The third heavy-hole miniband of a GaAs/AlGaAs superlattice with six layers in 15.5 nm

At zero in-plane momentum, a heavy hole's envelope u(z) has H = −(d/dz) p (d/dz) + V, with p = (38.1/m) meV nm² for a relative mass m. These model layers repeat without end:

layer | material | d (nm) | V (meV) | m
1 | Al0.3Ga0.7As | 1 | 150 | 0.38
2 | GaAs | 5 | 0 | 0.35
3 | Al0.4Ga0.6As | 1.5 | 200 | 0.39
4 | GaAs | 3.5 | 0 | 0.35
5 | Al0.3Ga0.7As | 0.5 | 150 | 0.38
6 | GaAs | 4 | 0 | 0.35

Enclose miniband 3 for all Bloch vectors, in meV.

All bounds are rounded outwards (lower ones down, upper ones up). Widths, gaps and percentages come from the printed bounds.

A free (Neumann) cut lets u jump, so it can only lower the levels. A hard (Dirichlet) one forces u = 0, and can only raise them. Neither leaves any dependence on the Bloch vector. Cutting all six interfaces leaves boxes with levels V + p(jπ/d)², from j = 0 if free and j = 1 if hard. Here p ≈ 100.263, 108.857, 97.69, 108.857, 100.263, 108.857 and pπ²/d² ≈ 989.6, 42.98, 428.5, 87.70, 3958, 67.15. Rounded outwards, the free levels start 0, 0, 0, 42 and the hard ones 43, 68, 88, 172.

Cutting through the middles of layers 1, 3 and 5 leaves three wells.

between layers | lowest free levels ≥ | lowest hard levels ≤
1 and 3 | 18.7, 76.6 | 28.9, 115.4
3 and 5 | 23.9, 118.3 | 56.0, 223.1
5 and 1 | 17.1, 87.7 | 47.7, 190.9

Sorted, these put miniband 3 in [23.9, 56.0] and miniband 4 above 76.6, which proves a gap between them.

Each level is certified by a count. A layer's solution with end values u and w gives ⟨H − E⟩ = a(u² + w²) − 2buw, where q = √(|E − V|/p), a = pq cot qd and b = pq/sin qd (hyperbolic if E < V). Adding these forms gives an exact Schur complement, a cyclic matrix in which neighbouring interfaces couple by −b (the last by +b if u is antiperiodic). So the levels below E number Σ ⌊qd/π⌋, over layers with E > V, plus that matrix's negative pivots (Wittrick–Williams).

By Floquet theory the bottom of miniband 3 is the third periodic level. At E = 44.4, with p and q unrounded in the later columns:

layer | E − V | q | qd | a | b
1 | −105.6 | 1.0263 | 1.026 | 133.216 | 84.609
2 | 44.4 | 0.6387 | 3.193 | 1344.606 | −1346.402
3 | −155.6 | 1.2620 | 1.893 | 129.015 | 38.000
4 | 44.4 | 0.6387 | 2.235 | −54.457 | 88.311
5 | −105.6 | 1.0263 | 0.513 | 217.825 | 191.989
6 | 44.4 | 0.6387 | 2.555 | −104.511 | 125.522

From the interface before layer 1, the diagonal is 28.705, 1477.822, 1473.621, 74.558, 163.368, 113.314 and the corner entry −125.522. These rounded entries have pivots 28.7, 1228, −2.1, 770, 153, 20.5, of the same signs as the exact ones, so the count is 1 + 1 = 2 and the bottom is above 44.4.

The top of miniband 3 is the third antiperiodic level. At E = 46.9:

layer | E − V | q | qd | a | b
1 | −103.1 | 1.0140 | 1.014 | 132.483 | 84.939
2 | 46.9 | 0.6564 | 3.282 | 505.836 | −510.857
3 | −153.1 | 1.2519 | 1.878 | 128.155 | 38.301
4 | 46.9 | 0.6564 | 2.297 | −63.501 | 95.592
5 | −103.1 | 1.0140 | 0.507 | 217.422 | 192.186
6 | 46.9 | 0.6564 | 2.626 | −125.943 | 144.800

From the interface before layer 1, the diagonal is 6.540, 638.319, 633.991, 64.654, 153.921, 91.479 and the corner entry 144.800. These rounded entries have pivots 6.5, −465, 1195, 63.4, 9.9, −14.8, of the same signs as the exact ones, so the count is 1 + 2 = 3 and the top is below 46.9.

Bisecting on the same count gives the levels for each choice of cut:

cut at | bottom ≥ | top ≤ | excess over the last row's width | time
every interface | 0 | 88 | 3434% | –
every barrier | 23.9 | 56.0 | 1189% | 0.3 s
middle of layer 1 only | 42.05 | 49.56 | 202% | 86 ms on average
middle of layer 2 only | 27.0 | 84.1 | 2193% | –
middle of layer 3 only | 43.34 | 48.06 | 90% | –
middle of layer 4 only | 40.9 | 85.1 | 1675% | –
middle of layer 5 only | 27.2 | 51.3 | 868% | –
middle of layer 6 only | 34.0 | 83.7 | 1896% | –
no cut | 44.41 | 46.90 | – | 49 ms

The free cut in layer 5 loses about 17 at the bottom. Adding γu² just after it and subtracting γu² just before it changes nothing in the uncut crystal, but makes the bound 41.49 at γ = −150, 44.41 at γ = −300 and 42.62 at γ = −610 meV nm. These γ are chosen from the uncut crystal's edge state, as about half, once and twice its p(du/dz)/u ≈ −304 there.

With no cut, the bottom is also at most 44.42 and the top at least 46.89, so the width lies in [2.47, 2.49]. Miniband 2 ends in [27.01, 27.02], so the gap below lies in [17.39, 17.41]. Miniband 4 starts in [85.98, 85.99], so the gap above lies in [39.08, 39.10].